A one-dimensional mixture of two Bose gases and one Fermi gas with contact repulsion

Spinless particles fill an infinite line, with ħ = 1, total density 1 and pair potentials λc δ(x − x′). We bound the ground-state energy per particle, E, at λ = 0.02, 0.2, 1 and 5.

Species | Density | Mass | c with A | c with B | c with C
A (boson) | 0.1 | 1 | 6 | 1 | 1
B (boson) | 0.7 | 2 | 1 | 4 | 4
C (fermion) | 0.2 | 2 | 1 | 4 | –

Bounds on E and e(γ) are rounded outwards (lower ones down, upper ones up). Gaps come from the printed numbers.

A Lieb–Liniger gas of density n, inverse mass μ and coupling g has the energy density μn³e(γ)/2, with γ = g/(μn). Here e rises from γ at weak coupling to π²/3, and is enclosed from its integral equation, at the unrounded γ. The lowest state of any symmetry is bosonic, so this is a lower bound for any set of species that share μ and g. Split H into such pieces, where the μ's of those that hold a species add to at most its 1/mass, and the g's of those that hold a pair to at most its λc. The pieces' energies add to a lower bound. Like fermions never meet, so their coupling counts as ∞.

λ | Piece | n | μ | g | γ | e(γ) ≥ | Energy
0.02 | ABC | 1 | 0.072 | 0.02 | 0.278 | 0.2206 | 0.00794
0.02 | BC | 0.9 | 0.2 | 0.06 | 0.333 | 0.2588 | 0.01887
0.02 | A | 0.1 | 0.928 | 0.1 | 1.08 | 0.6765 | 0.00031
0.02 | C | 0.2 | 0.228 | ∞ | ∞ | 3.289 | 0.00300
So E ≥ 0.0301.
0.2 | ABC | 1 | 0.14 | 0.2 | 1.43 | 0.8327 | 0.0583
0.2 | BC | 0.9 | 0.36 | 0.6 | 1.85 | 0.9976 | 0.1309
0.2 | A | 0.1 | 0.86 | 1 | 11.6 | 2.414 | 0.0010
So E ≥ 0.190.
1 | ABC | 1 | 0.16 | 1 | 6.25 | 1.9516 | 0.1561
1 | BC | 0.9 | 0.34 | 3 | 9.80 | 2.2967 | 0.2846
1 | A | 0.1 | 0.84 | 5 | 59.5 | 3.0797 | 0.0013
So E ≥ 0.442.
5 | ABC | 1 | 0.27 | 5 | 18.5 | 2.686 | 0.3626
5 | BC | 0.9 | 0.225 | 15 | 74.1 | 3.119 | 0.2558
5 | A | 0.1 | 0.73 | 25 | 342 | 3.251 | 0.0012
5 | C | 0.2 | 0.005 | ∞ | ∞ | 3.289 | 0.0001
So E ≥ 0.619.

From above, a group of species shares one Lieb–Liniger wavefunction, with μ averaged over its particles and g over its pairs. Groups that overlap are independent, and add the mean field λc n n′ for each two of their species. Separate domains divide the line; n is then the density inside one, and its energy is weighted by its share.

λ | Group | Domain (share) | n | μ | g | γ | e(γ) ≤ | Energy
0.02 | A | 1 (1) | 0.1 | 1 | 0.12 | 1.20 | 0.7334 | 0.00037
0.02 | B | 1 (1) | 0.7 | 0.5 | 0.08 | 0.229 | 0.1856 | 0.01592
0.02 | C | 1 (1) | 0.2 | 0.5 | ∞ | ∞ | 3.290 | 0.00658
Mean field adds 0.01300, so E ≤ 0.0359.
0.2 | A | 1 (1) | 0.1 | 1 | 1.2 | 12.0 | 2.435 | 0.0012
0.2 | B | 1 (1) | 0.7 | 0.5 | 0.8 | 2.29 | 1.146 | 0.0983
0.2 | C | 1 (1) | 0.2 | 0.5 | ∞ | ∞ | 3.290 | 0.0066
Mean field adds 0.1300, so E ≤ 0.237.
1 | A | 1 (0.29) | 10/29 | 1 | 6 | 17.4 | 2.6541 | 0.0158
1 | C | 1 (0.29) | 20/29 | 0.5 | ∞ | ∞ | 3.2899 | 0.0782
1 | B | 2 (0.71) | 70/71 | 0.5 | 4 | 8.11 | 2.1573 | 0.3670
Mean field adds 0.0690, so E ≤ 0.530.
5 | AB | 1 (0.8) | 1 | 9/16 | 16.875 | 30.0 | 2.894 | 0.6512
5 | C | 2 (0.2) | 1 | 0.5 | ∞ | ∞ | 3.290 | 0.1645
So E ≤ 0.816.

Method | λ = 0.02 | λ = 0.2 | λ = 1 | λ = 5
E ≥, pieces of one species (0.02 s per λ) | 0.0228 | 0.106 | 0.214 | 0.271
E ≥, pieces of up to two species (0.05 s) | 0.0288 | 0.178 | 0.407 | 0.550
E ≥, pieces of up to three species (0.06 s) | 0.0301 | 0.190 | 0.442 | 0.619
E ≤, all independent | 0.0359 | 0.237 | 0.865 | 3.522
E ≤, one group | 0.9048 | 0.905 | 0.905 | 0.905
E ≤, all apart | 0.0737 | 0.302 | 0.621 | 0.820
E ≤, best grouping | 0.0359 | 0.237 | 0.530 | 0.816
best gap/upper bound | 16% | 20% | 17% | 24%